Weighted clusters for the spin-1/2 XXZ model on a modulated body-centred cubic lattice, J = (0.3, 0.4, 1, −1), Δ = 3

Spins 1/2 sit on an infinite body-centred cubic lattice with a periodic pattern of couplings. Its 3D cell has two sites (A1, A2), and A2(−1,1,0) is A2 shifted by (−1,1,0) cells. Each cell's eight bonds form four symmetry classes:
class 1, J₁ = 0.3: A1–A2 (making dimers)
class 2, J₂ = 0.4: A1–A2(−1,1,0), A1–A2(−1,0,−1), A1–A2(0,1,−1) (making sheets)
class 3, J₃ = 1: A1–A2(−1,0,0), A1–A2(0,1,0), A1–A2(0,0,−1) (making sheets)
class 4, J₄ = −1: A1–A2(−1,1,−1) (making dimers)
H = Σ J (SˣᵢSˣⱼ + SʸᵢSʸⱼ + Δ SᶻᵢSᶻⱼ) counts each bond once, with Δ = 3 and ħ = 1. Bound the ground-state energy per site, e.

Bounds are rounded outwards (lower ones down, upper ones up). Unless stated otherwise, gaps and percentages come from the printed numbers.

Let t₁, t₂, t₃, t₄ be the means of ⟨SˣSˣ + SʸSʸ⟩ over each class and z₁, z₂, z₃, z₄ those of ⟨SᶻSᶻ⟩ over each class. Then e = 0.15 t₁ + 0.6 t₂ + 1.5 t₃ − 0.5 t₄ + 0.45 z₁ + 1.8 z₂ + 4.5 z₃ − 1.5 z₄. One bond splits by its total Sᶻ, with levels −0.375, −0.075, 0.225 in class 1; −0.5, −0.1, 0.3 in class 2; −1.25, −0.25, 0.75 in class 3; 0.25, 1.25, −0.75 in class 4. Term by term, e ≥ −(1/2) × 0.375 − (3/2) × 0.5 − (3/2) × 1.25 − (1/2) × 0.75 = −3.1875.

Any state bounds e from above. These repeat a unit along the given cell vectors, perhaps with commuting or disjoint gates on top, so that interval arithmetic can evaluate them on the infinite lattice.
optimized unit | repeated by | e ≤
eight unentangled spins | (1,0,−1) (1,−2,1) (0,1,1) | −1.5 + 10⁻⁶
eight spins with 32 commuting gates exp(−iθSᶻSᶻ), one a bond, in local axes | (1,0,−1) (1,−2,1) (0,1,1) | −1.5437
one 8-site cluster | (1,0,−1) (1,−2,1) (0,1,1) | −1.5146
one 8-site cluster joined by two 4-site gates | (1,0,−1) (1,−2,1) (0,1,1) | −1.5284

For Anderson's cluster bound, spread one cell's total couplings, 0.3 for t₁, 1.2 for t₂, 3 for t₃, −1 for t₄, 0.9 for z₁, 3.6 for z₂, 9 for z₃ and −3 for z₄, over the matching terms in a cluster, to make an operator W. Averaged over its symmetry copies, ⟨W⟩ = 2e in the ground state, so e ≥ λ/2 for its lowest eigenvalue λ. The weights can be tuned, and other terms added with weights that cancel over equivalent places, since neither changes that average. These are six of 50 clusters tried with tuned weights, each the best trade-off of bound and simplicity in its size range, except V, picked as a weaker contrast:
I, a square with two of its 22 neighbours: A1, A2, A1(1,0,0), A2(0,1,−1), A2(0,1,0), A2(0,0,−1)
II, a square with four of its 22 neighbours: A1, A2, A1(1,0,0), A2(0,1,−1), A2(−1,0,0), A1(0,−1,1), A2(0,1,0), A2(0,0,−1)
III, a square with six of its 20 neighbours: A1, A2, A1(1,0,0), A2(0,1,0), A1(0,0,1), A2(0,0,−1), A1(0,−1,0), A2(−1,0,0), A1(1,0,1), A2(0,1,−1)
IV, a square with eight of its 20 neighbours: A1, A2, A1(1,0,0), A2(0,1,0), A1(0,0,1), A2(0,0,−1), A1(0,−1,0), A2(−1,0,0), A1(1,0,1), A2(0,1,−1), A1(1,1,0), A2(1,1,0)
V, a class-4 bond with eight of its 14 neighbours and two further sites: A1, A2(−1,1,−1), A2, A1(−1,1,−1), A1(1,−1,1), A2(−2,2,−2), A1(−1,0,0), A1(0,1,0), A1(0,0,−1), A2(−1,1,0), A2(−1,0,−1), A2(0,1,−1)
VI, a class-4 bond with twelve of its 14 neighbours: A1, A2(−1,1,−1), A1(−1,0,0), A1(0,1,0), A1(0,0,−1), A2(−1,1,0), A2(−1,0,−1), A2(0,1,−1), A2(−1,0,0), A2(0,1,0), A2(0,0,−1), A1(−1,1,0), A1(−1,0,−1), A1(0,1,−1)

The table has certified lower bounds on e, with the number of free weights in brackets. The gap is from a row's best bound to the best trial state's energy, relative to that energy's magnitude, 1.5437.
cluster | sites | bonds by class | equal weights | tuned weights | added pair terms | added four-site terms | gap | seconds
I | 6 | 1+3+3+1 | −1.9341 | −1.7159 (4) | −1.7034 (8) | −1.7011 (12) | 10% | 0.3
II | 8 | 1+4+4+2 | −1.7392 | −1.6182 (10) | −1.6124 (22) | −1.6089 (108) | 4.2% | 1
III | 10 | 1+8+6+2 | −1.9260 | −1.6100 (12) | −1.6093 (28) | not run | 4.2% | 0.7
IV | 12 | 2+10+8+2 | −1.7915 | −1.5852 (18) | −1.5725 (42) | not run | 1.9% | 4
V | 12 | 2+6+6+3 | −1.9305 | −1.7735 (2) | −1.7730 (4) | −1.7730 (6) | 15% | 2
VI | 14 | 6+6+12+1 | −1.6074 | −1.5794 (2) | −1.5705 (6) | not run | 1.7% | 5
On VI, tuned weights close 44% of the gap from −1.6074 and added pair terms 14%. The 8 sites of II beat the 12 of V by 0.1641.

Number the sites of VI from 1 to 14. Each row's terms share its weight evenly.
for | terms | equal weight | mean in a ground state of that W | tuned weight
t₁ | 3–9, 4–10, 5–11, 6–12, 7–13, 8–14 | 0.3 | −0.022 | 0.3
t₂ | 1–6, 1–7, 1–8, 2–3, 2–4, 2–5 | 1.2 | −0.019 | 1.2
t₃ | 1–9, 1–10, 1–11, 2–12, 2–13, 2–14 | 1.5 | −0.071 | 2.8
t₃ | 3–6, 3–7, 4–6, 4–8, 5–7, 5–8 | 1.5 | −0.198 | 0.2
t₄ | 1–2 | −1 | 0.003 | −1
z₁ | 3–9, 4–10, 5–11, 6–12, 7–13, 8–14 | 0.9 | −0.002 | 0.9
z₂ | 1–6, 1–7, 1–8, 2–3, 2–4, 2–5 | 3.6 | −0.006 | 3.6
z₃ | 1–9, 1–10, 1–11, 2–12, 2–13, 2–14 | 4.5 | −0.242 | 7.5
z₃ | 3–6, 3–7, 4–6, 4–8, 5–7, 5–8 | 4.5 | −0.216 | 1.5
z₄ | 1–2 | −3 | 0.231 | −3
Equal weights let t₃ be −0.198 on 3–6 but −0.071 on the equivalent 1–9. Tuning gives these two terms the weights 0.033 and 0.47, and both means become −0.098 in a mixture of the tuned W's lowest states. For total Sᶻ = 0, 1, 2, 3, 4, W's lowest levels are −3.0241, −2.8440, −3.1590, −3.1589, −3.1084, and no other sector goes below the least of them. With these rounded weights, interval Cholesky factorization proves W ≥ −3.1590, so e ≥ −1.5795. The table's −1.5794 comes from a separate certificate, with the weights tuned to seven decimals.

That optimum still tells apart operators that the lattice makes equivalent. Added terms equalize the sets (a), (b) and (c) in turn, each the best of up to four tried, using three of the four further free weights.
set | added terms | mean just before its turn | weight
(a) | Sᶻ₃Sᶻ₄, Sᶻ₃Sᶻ₅, Sᶻ₄Sᶻ₅, Sᶻ₆Sᶻ₈, Sᶻ₆Sᶻ₇, Sᶻ₇Sᶻ₈ | 0.228 | −3.2
(a) | Sᶻ₉Sᶻ₁₀, Sᶻ₉Sᶻ₁₁, Sᶻ₁₀Sᶻ₁₁, Sᶻ₁₂Sᶻ₁₄, Sᶻ₁₂Sᶻ₁₃, Sᶻ₁₃Sᶻ₁₄ | 0.237 | 3.2
(b) | SˣSˣ + SʸSʸ on 3–4, 3–5, 4–5, 6–7, 6–8, 7–8 | 0.011 | −0.5
(b) | SˣSˣ + SʸSʸ on 9–10, 9–11, 10–11, 12–13, 12–14, 13–14 | 0.017 | 0.5
(c) | SˣSˣ + SʸSʸ on 1–3, 1–4, 1–5, 2–6, 2–7, 2–8 | 0.006 | −0.2
(c) | SˣSˣ + SʸSʸ on 3–12, 3–13, 4–12, 4–14, 5–13, 5–14, 6–9, 6–10, 7–9, 7–11, 8–10, 8–11 | 0.018 | 0.2
The ten earlier weights are now 0.3, 1.2, 2, 1, −1, 0.9, 3.6, 7.8, 1.2, −3. With this rounding, W ≥ −3.1423, so e ≥ −1.5712, a gain of 0.0083. With unrounded weights, the three steps bring 79%, 13% and 8% of the gain. The table's −1.5705 comes from a separate certificate, with all six free weights tuned to seven decimals.

The best lower bound is the table's entry for VI with added pair terms, whose certificate isn't printed. So −1.5705 ≤ e ≤ −1.5437, which is 0.0437 to 0.0705 below the unentangled state's −1.5. Diagonalizing 16 sites with periods (2,0,0) (0,2,0) (0,0,2) gives an uncertified −1.3793, which the upper bound rules out for the infinite lattice.
uncertified mean | optimum of cluster VI | best trial state | difference × coefficient in e
t₁ | −0.0238 | −0.0085 | 0.0023
t₂ | −0.0153 | −0.0072 | 0.0049
t₃ | −0.0887 | −0.0537 | 0.0525
t₄ | 0.0054 | 0.0000 | 0.0027
z₁ | −0.0037 | −0.0003 | 0.0015
z₂ | −0.0120 | 0.0001 | 0.0218
z₃ | −0.2370 | −0.2437 | −0.0302
z₄ | 0.2216 | 0.2408 | −0.0288
The last column adds up to 0.0267, which differs from cluster VI's gap of 0.0268 owing to rounding.

Retuning cluster IV, without added terms, at other values of Δ gives these bounds, beside some of its uncertified means:
Δ | e ≥ | z₁ | z₂ | z₃ | z₄
0 | −0.6391 | −0.01 | −0.004 | −0.07 | −0.08
1 | −0.7810 | −0.03 | −0.06 | −0.13 | 0.05
2 | −1.1353 | −0.02 | −0.02 | −0.21 | 0.19
4 | −2.0619 | −0.003 | −0.002 | −0.24 | 0.24
5 | −2.5487 | −0.001 | −0.001 | −0.24 | 0.24
7 | −3.5342 | −0.0004 | −0.001 | −0.25 | 0.25
Used as a trial state at another Δ, the original ground state has energy e + (0.15 z₁ + 0.6 z₂ + 1.5 z₃ − 0.5 z₄)(Δ − 3), which can't be below that row's bound. Since e ≤ −1.5437, Δ = 7 gives 0.15 z₁ + 0.6 z₂ + 1.5 z₃ − 0.5 z₄ ≥ (−3.5342 + 1.5437)/4 ≥ −0.498 and Δ = 2 gives 0.15 z₁ + 0.6 z₂ + 1.5 z₃ − 0.5 z₄ ≤ (−1.1353 + 1.5437)/(−1) ≤ −0.408.